How far apart must charges 1 and −1.1 be to hold a σ electron?

In atomic units and in the continuum, h = −∇²/2 − 1/r₁ + 1.1/r₂, with the centres fixed R apart. Bound R*, the infimum of the R at which h has a negative level with angular momentum 0 about the axis.

Bounds within the proof are rounded outwards (lower ones down, upper ones up), with P's coefficients rounded down. Gaps come from the printed bounds.

1. A positive supersolution. Put ξ = (r₁ + r₂)/R, η = (r₂ − r₁)/R, y = 1/(ξ + 1), x = (1 − η)/2 and ψ = yˢe^(βη)P(x). Then hψ/ψ is a positive multiple of GP/P − f, with
f = s(s − 1) − 2s²y − 0.1Rξ and GP = x(1 − x)(4βP′ − 4β²P − P″) + (1 − 2x)((2β − 2.1R)P − P′).
By Barta's inequality, P > 0 and GP ≥ P·sup f prove h ≥ 0 at this angular momentum. That carries over to all smaller R, since in units of R the operator R²h is linear in R, and purely kinetic at R = 0. x runs over [0, 1], where a polynomial is nonnegative if its coefficients' running sums are. Each P below has positive running sums.
At R = 0.93, s = 0.9 gives f = 0.003 − 1.62y − 0.093/y ≤ 0.003 − 2√(1.62·0.093) ≤ −0.77. With β = 0.6, P = 1 has GP + 0.77P = 0.017 + 0.066x + 1.44x², with running sums 0.017, 0.083, 1.523.
At R = 1.1, s = 1 gives f = 0.11 − 2y − 0.11/y ≤ 0.11 − 2√(2·0.11) ≤ −0.82. With β = 0.4, P = 1 − 0.69x has GP + 0.82P = 0.3721x + 0.1018x² − 0.4416x³, with running sums 0, 0.3721, 0.4739, 0.0323.
At R = 1.2, s = 1 gives f = 0.12 − 2y − 0.12/y ≤ 0.12 − 2√(2·0.12) ≤ −0.85. With β = 0.6, P = 1 − 0.47x − 0.162x² has GP + 0.85P = 0.0009x + 0.33054x² − 0.0936x³ − 0.23328x⁴, with running sums 0, 0.0009, 0.33144, 0.23784, 0.00456.

2. A bound state at R = 1.6. Take e^(−0.34ξ)Y with Y = 1 + 1.3η + 0.7η² + 0.2η³. The volume element is (ξ² − η²)dξ dη. So for charges Z₁ and Z₂ and a decay rate w in ξ, ⟨h⟩ = 2⟨w²(ξ² − 1) + (1 − η²)Y′²/Y² − R(Z₁ + Z₂)ξ − R(Z₁ − Z₂)η⟩/(R²⟨ξ² − η²⟩), with separate averages over ξ and η. The weight e^(−0.68ξ) on ξ > 1 gives ⟨ξ⟩ = 42/17 and ⟨ξ²⟩ = 2389/289. Also
Y² = 1 + 2.6η + 3.09η² + 2.22η³ + 1.01η⁴ + 0.28η⁵ + 0.04η⁶ and (1 − η²)Y′² = 1.69 + 3.64η + 1.83η² − 1.96η³ − 3.16η⁴ − 1.68η⁵ − 0.36η⁶.
The weight Y² has mean 1958/875 on |η| < 1, and gives ⟨η⟩ = 7091/11748, ⟨η²⟩ = 8663/17622 and ⟨(1 − η²)Y′²/Y²⟩ = 2829/3916. So
⟨h⟩ ≈ 2(0.34²·7.2664 + 0.72242 + 0.16·2.4706 − 3.36·0.60359)/(1.6²(8.2664 − 0.49160)), and ⟨h⟩ ≤ −0.0070. The continuum starts at 0, so there is a level.

Result: 1.2 ≤ R* ≤ 1.6. Relative to the upper bound, 1.6, the gaps are 41.9% (degree 0), 31.25% (degree 1) and 25.0% (degree 2).

Second case. Bound R*, the infimum of the R at which h has a negative level with angular momentum 1 about the axis.

1. A positive supersolution. Put ξ = (r₁ + r₂)/R, η = (r₂ − r₁)/R, y = 1/(ξ + 1), x = (1 − η)/2 and ψ = ρe^(iφ)·yˢe^(βη)P(x), with ρ and φ cylindrical. Then hψ/ψ is a positive multiple of GP/P − f, with
f = s(s − 3) − 2s(s − 1)y − 0.1Rξ and GP = x(1 − x)(4βP′ − 4β²P − P″) + (1 − 2x)((4β − 2.1R)P − 2P′).
At R = 5, s = 2.5 gives f = −0.75 − 7.5y − 0.5/y ≤ −0.75 − 2√(7.5·0.5) ≤ −4.62. With β = 1.5, P = 1 has GP + 4.62P = 0.12 + 9x², with running sums 0.12, 0.12, 9.12.
At R = 5.4, s = 2.6 gives f = −0.5 − 8.32y − 0.54/y ≤ −0.5 − 2√(8.32·0.54) ≤ −4.73. With β = 1.3, P = 1 − 0.705x has GP + 4.73P = 0.02805x + 6.5344x² − 4.7658x³, with running sums 0, 0.02805, 6.56245, 1.79665.
At R = 5.7, s = 2.6 gives f = −0.47 − 8.32y − 0.57/y ≤ −0.47 − 2√(8.32·0.57) ≤ −4.82. With β = 1.7, P = 1 − 0.18x − 0.52x² has GP + 4.82P = 0.01 + 0.019x + 0.9136x² + 5.6256x³ − 6.0112x⁴, with running sums 0.01, 0.029, 0.9426, 6.5682, 0.557.
At R = 5.8, s = 2.6 gives f = −0.46 − 8.32y − 0.58/y ≤ −0.46 − 2√(8.32·0.58) ≤ −4.85. With β = 2.1, P = 1 + 0.53x − 0.49x² − 0.49x³ has GP + 4.85P = 0.01 − 0.0009x + 0.0693x² + 0.8281x³ + 8.6436x⁴ − 8.6436x⁵, with running sums 0.01, 0.0091, 0.0784, 0.9065, 9.5501, 0.9065.

2. A bound state at R = 7. Take ρe^(iφ)·e^(−0.95ξ)Y with Y = 1 + 3η + 4.3η² + 2.5η³. The prefactor is harmonic, so it only changes the weights. The weight (ξ² − 1)e^(−1.9ξ) on ξ > 1 gives ⟨ξ⟩ = 1231/551 and ⟨ξ²⟩ = 59709/10469. Also
Y² = 1 + 6η + 17.6η² + 30.8η³ + 33.49η⁴ + 21.5η⁵ + 6.25η⁶ and (1 − η²)Y′² = 9 + 51.6η + 109.96η² + 77.4η³ − 62.71η⁴ − 129η⁵ − 56.25η⁶.
The weight (1 − η²)Y² has mean 40363/7875 on |η| < 1, and gives ⟨η⟩ = 25535/40363, ⟨η²⟩ ≈ 0.45430 and ⟨(1 − η²)Y′²/Y²⟩ ≈ 2.9836. So
⟨h⟩ ≈ 2(0.95²·4.7034 + 2.9836 + 0.7·2.2341 − 14.7·0.63263)/(7²(5.7034 − 0.45430)), and ⟨h⟩ ≤ −0.00394.

Result: 5.8 ≤ R* ≤ 7. Relative to the upper bound, 7, the gaps are 28.6% (degree 0), 22.9% (degree 1), 18.6% (degree 2) and 17.1% (degree 3).

Third case. Bound R*, the infimum of the R at which h has a negative level with angular momentum 2 about the axis.

1. A positive supersolution. Put ξ = (r₁ + r₂)/R, η = (r₂ − r₁)/R, y = 1/(ξ + 1), x = (1 − η)/2 and ψ = ρ²e^(2iφ)·yˢe^(βη)P(x), with ρ and φ cylindrical. Then hψ/ψ is a positive multiple of GP/P − f, with
f = s(s − 5) − 2s(s − 2)y − 0.1Rξ and GP = x(1 − x)(4βP′ − 4β²P − P″) + (1 − 2x)((6β − 2.1R)P − 3P′).
At R = 12, s = 4.1 gives f = −2.49 − 17.22y − 1.2/y ≤ −2.49 − 2√(17.22·1.2) ≤ −11.58. With β = 2.3, P = 1 has GP + 11.58P = 0.18 + 1.64x + 21.16x², with running sums 0.18, 1.82, 22.98.
At R = 13, s = 4.2 gives f = −2.06 − 18.48y − 1.3/y ≤ −2.06 − 2√(18.48·1.3) ≤ −11.86. With β = 3, P = 1 + 0.85x has GP + 11.86P = 0.01 + 0.076x + 11.01x² + 30.6x³, with running sums 0.01, 0.086, 11.096, 41.696.

2. A bound state at R = 16. Take ρ²e^(2iφ)·e^(−1.5ξ)Y with Y = 1 + 3.6η + 7η² + 11η³ + 8η⁴. The weight (ξ² − 1)²e^(−3ξ) on ξ > 1 gives ⟨ξ⟩ = 47/21 and ⟨ξ²⟩ = 115/21. Also
Y² = 1 + 7.2η + 26.96η² + 72.4η³ + 144.2η⁴ + 211.6η⁵ + 233η⁶ + 176η⁷ + 64η⁸ and (1 − η²)Y′² = 12.96 + 100.8η + 420.64η² + 1053.6η³ + 1551.4η⁴ + 957.6η⁵ − 961η⁶ − 2112η⁷ − 1024η⁸.
The weight (1 − η²)²Y² has mean about 9.33723 on |η| < 1, and gives ⟨η⟩ ≈ 0.63445, ⟨η²⟩ ≈ 0.44045 and ⟨(1 − η²)Y′²/Y²⟩ ≈ 6.5225. So
⟨h⟩ ≈ 2(1.5²·4.4762 + 6.5225 + 1.6·2.2381 − 33.6·0.63445)/(16²(5.4762 − 0.44045)), and ⟨h⟩ ≤ −0.00177.

Result: 13 ≤ R* ≤ 16. Relative to the upper bound, 16, the gaps are 25.0% (degree 0) and 18.75% (degree 1).